Beyond T2 with three-electron density matrices: FAlS, (8e, 8o)

The model geometry is linear, with these bond lengths in Å: Al–F 1.65; Al–S 2.00. H is the Coulomb Hamiltonian of 8 electrons in the 8 natural orbitals of a ¹A₁ CASSCF/cc-pVDZ solution, with 15 inner orbitals (9 a₁, 3 b₁, 3 b₂) kept full. This finite model is defined by its integrals in double precision, and its lower bounds say nothing about the continuum.

Orbitals (C2v labels; main atomic weights; outer means beyond the valence shells):
1 (a₁): σ(Al–F); F 2p 77%, F 2s 9%
2 (b₁), 3 (b₂): π(Al–S); S 3p 83%, Al 3p 15%
4 (a₁): σ(Al–S); S 3p 65%, Al 3s 17%
5 (b₁), 6 (b₂): partly outer π
7 (a₁): σ*(Al–S); Al 3s 46%, S 3p 25%, non-valence 23%
8 (a₁): partly outer σ

The determinant Φ with occupations |22220000⟩ lies at −738.9783 hartree. E is H's lowest singlet eigenvalue, in millihartree (mEh) from there, and −E will be called the correlation energy. How much of the gap that the two-electron conditions leave do the four three-electron conditions close, and which of them matter?

Energy bounds are rounded outwards (lower ones down, upper ones up). The gaps and percentages that follow come from the printed numbers, except the last sentence's shares, which are rounded to add up to 100%.

⟨H⟩ is linear in the one- and two-electron density matrices (the moments), so its minimum under conditions that every state obeys is a lower bound, here certified in interval arithmetic. The minimizing moments are called the optimum. With annihilators a, occupations n = a†a and their total N, ⟨B†B⟩ ≥ 0 for any linear combination B of monomials aa (D), a†a† (Q) or a†a (G). For aaa (T1) or a†aa (T2), the three-electron terms cancel in ⟨B†B + BB†⟩ ≥ 0. The moments are spin-invariant, and obey the sum rules ⟨X(N − 8)⟩ = ⟨XS_z⟩ = 0 for X = 1 or a†a.

Full CI (492 ¹A₁ functions) gives a state Ψ with the leading weights |22220000⟩ 0.944, |21211010⟩ 0.0086, |22110110⟩ 0.0086, |21121100⟩ 0.0072, |22200020⟩ 0.0053, |20222000⟩ 0.0051. Ψ proves E ≤ −78.6833 and is numerically exact, so a lower bound's gap to that is its own slack. With two-electron moments alone:
conditions | E ≥ | gap | gap over −E | seconds
DQG | −84.95 | 6.2667 | 8.0% | 0.3
DQG+T1 | −80.336 | 1.6527 | 2.1% | 0.8
DQG+T1+T2 | −78.919 | 0.2357 | 0.30% | 4.4

T1 and T2 each ask only that a sum of two squares be positive. With three-electron moments as further unknowns, each square can be held positive alone: ⟨B†B⟩ ≥ 0 for B of type aaa (D3) and a†a†a† (Q3), which add up to T1, and a†aa (E3) and a†a†a (F3), which add up to T2. The sum rules, now also with X = a†a†aa, tie the 56 electron triples to the 28 pairs. The unknowns grow from 352 to 4,488, and the new conditions are matrices of these sizes, by spatial symmetry.
operators | a₁ | a₂ | b₁ | b₂
D3, Q3, spin 1/2 | 52 | 32 | 42 | 42
D3, Q3, spin 3/2 | 12 | 16 | 14 | 14
E3, F3, spin 1/2 | 160 | 96 | 128 | 128
E3, F3, spin 3/2 | 64 | 48 | 56 | 56

Each line below adds some of them to DQG+T1+T2. An eigenvalue is the least value of a condition's mean square over B with coefficients of norm 1, and the last column has those below −10⁻⁵ of the conditions left out, at the optimum found. That optimum is uncertified. Its three-electron moments do not enter ⟨H⟩ and need not be unique, so one violated inequality can sometimes be mended at no cost, even where the whole condition cannot.
added | E ≥ | gap over −E | share of the DQG+T1+T2 gap closed | seconds | eigenvalues
D3 and Q3 | −78.919 | 0.30% | 0% | 116 | E3 −0.0039, F3 −0.0039
E3 | −78.7069 | 0.030% | 90% | 121 | Q3 −0.00038, F3 −0.00063
F3 | −78.7095 | 0.033% | 89% | 99 | D3 −0.00012, E3 −0.00023
E3 and F3 | −78.6919 | 0.011% | 96% | 106 | –
all four | −78.6918 | 0.011% | 96% | 136 | –

With D3 and Q3, the optimum violates E3, for example on orbitals 2 [π(Al–S)], 4 [σ(Al–S)] and 8 [partly outer σ]. Take B₁ = a†₄↓a₈↑a₂↑ and B₂ = a†₂↓a₈↑a₄↑.
rounded mean of | Ψ | optimum
B₁†B₁ = n₂↑(1−n₄↓)n₈↑ = n₂↑n₈↑ − n₂↑n₄↓n₈↑ | 0.00032 | 0.00027
B₂†B₂ = (1−n₂↓)n₄↑n₈↑ | 0.00008 | 0.00002
B₁†B₂ = −n₈↑a†₂↑a†₂↓a₄↓a₄↑ | −0.00008 | −0.00019
In the last column the cross term's size exceeds the Cauchy–Schwarz limit √(0.00027×0.00002) = 0.00007. For B = B₁ + 2B₂, ⟨B†B⟩ = 0.00027 + 4×0.00002 − 4×0.00019 = −0.00041, against 0.00032 in Ψ. T2 lets this pass, because the optimum's ⟨BB†⟩ is about 0.060, which makes up for it. Imposing this 2×2 block alone gains next to nothing.

With E3, the optimum violates F3, for example on orbitals 1 [σ(Al–F)], 2, 3 [π(Al–S)] and 5, 6 [partly outer π]. Take B₁ = a†₅↑a†₆↑a₁↓, B₂ = a†₂↑a†₃↑a₁↓ and B₃ = a†₁↑a†₃↑a₂↓.
rounded mean of | Ψ | optimum
B₁†B₁ = n₁↓(1−n₅↑)(1−n₆↑) = n₁↓ − n₁↓n₅↑ − n₁↓n₆↑ + n₁↓n₅↑n₆↑ | 0.96086 | 0.96082
B₂†B₂ = n₁↓(1−n₂↑)(1−n₃↑) | 0.00154 | 0.00154
B₃†B₃ = (1−n₁↑)n₂↓(1−n₃↑) | 0.00007 | 0.00005
B₁†B₂ = n₁↓a†₂↑a†₃↑a₆↑a₅↑ | −0.03427 | −0.03433
B₁†B₃ = a†₁↓a₆↑a₅↑a†₁↑a†₃↑a₂↓ = −a†₁↑a†₁↓a†₃↑a₆↑a₅↑a₂↓ | 0.00000 | 0.00002
B₂†B₃ = −(1−n₃↑)a†₁↑a†₁↓a₂↓a₂↑ | 0.00000 | −0.00021
For B = B₁ + 22B₂ + 39B₃, the last column gives ⟨B†B⟩ = 0.96082 + 484×0.00154 + 1521×0.00005 − 44×0.03433 + 78×0.00002 − 1716×0.00021 = −0.08709, against 0.30481 in Ψ. T2 lets this pass, because the optimum's ⟨BB†⟩ is about 21, which makes up for it. Imposing this 3×3 block alone gains next to nothing.

The optima can be compared with Ψ. In this selection, n with no arrow counts both spins, and S is an orbital's spin.
rounded mean of | Ψ | all four | DQG+T1+T2 | DQG
n₁ | 1.987 | 1.987 | 1.987 | 1.987
n₂, n₃ | 1.971 | 1.971 | 1.970 | 1.962
n₄ | 1.956 | 1.956 | 1.956 | 1.958
n₅, n₆ | 0.035 | 0.035 | 0.035 | 0.038
n₇ | 0.035 | 0.035 | 0.035 | 0.044
n₈ | 0.011 | 0.011 | 0.011 | 0.011
a†₇↑a†₇↓a₄↓a₄↑ | −0.074 | −0.074 | −0.075 | −0.071
a†₅↑a†₅↓a₂↓a₂↑ | −0.074 | −0.074 | −0.074 | −0.079
a†₈↑a†₈↓a₁↓a₁↑ | −0.062 | −0.062 | −0.062 | −0.063
S₄·S₇ | −0.013 | −0.013 | −0.013 | −0.012
S₂·S₅ | −0.012 | −0.012 | −0.011 | −0.012

So −78.6918 ≤ E ≤ −78.6833. The three-electron conditions divide the gap by about 0.2357/0.0085 = 28, for 31 times the run time. What is left is the sum of the certificate's squares in Ψ. In the one found, before rounding, E3 holds 57%, F3 holds 41% and the others 2%.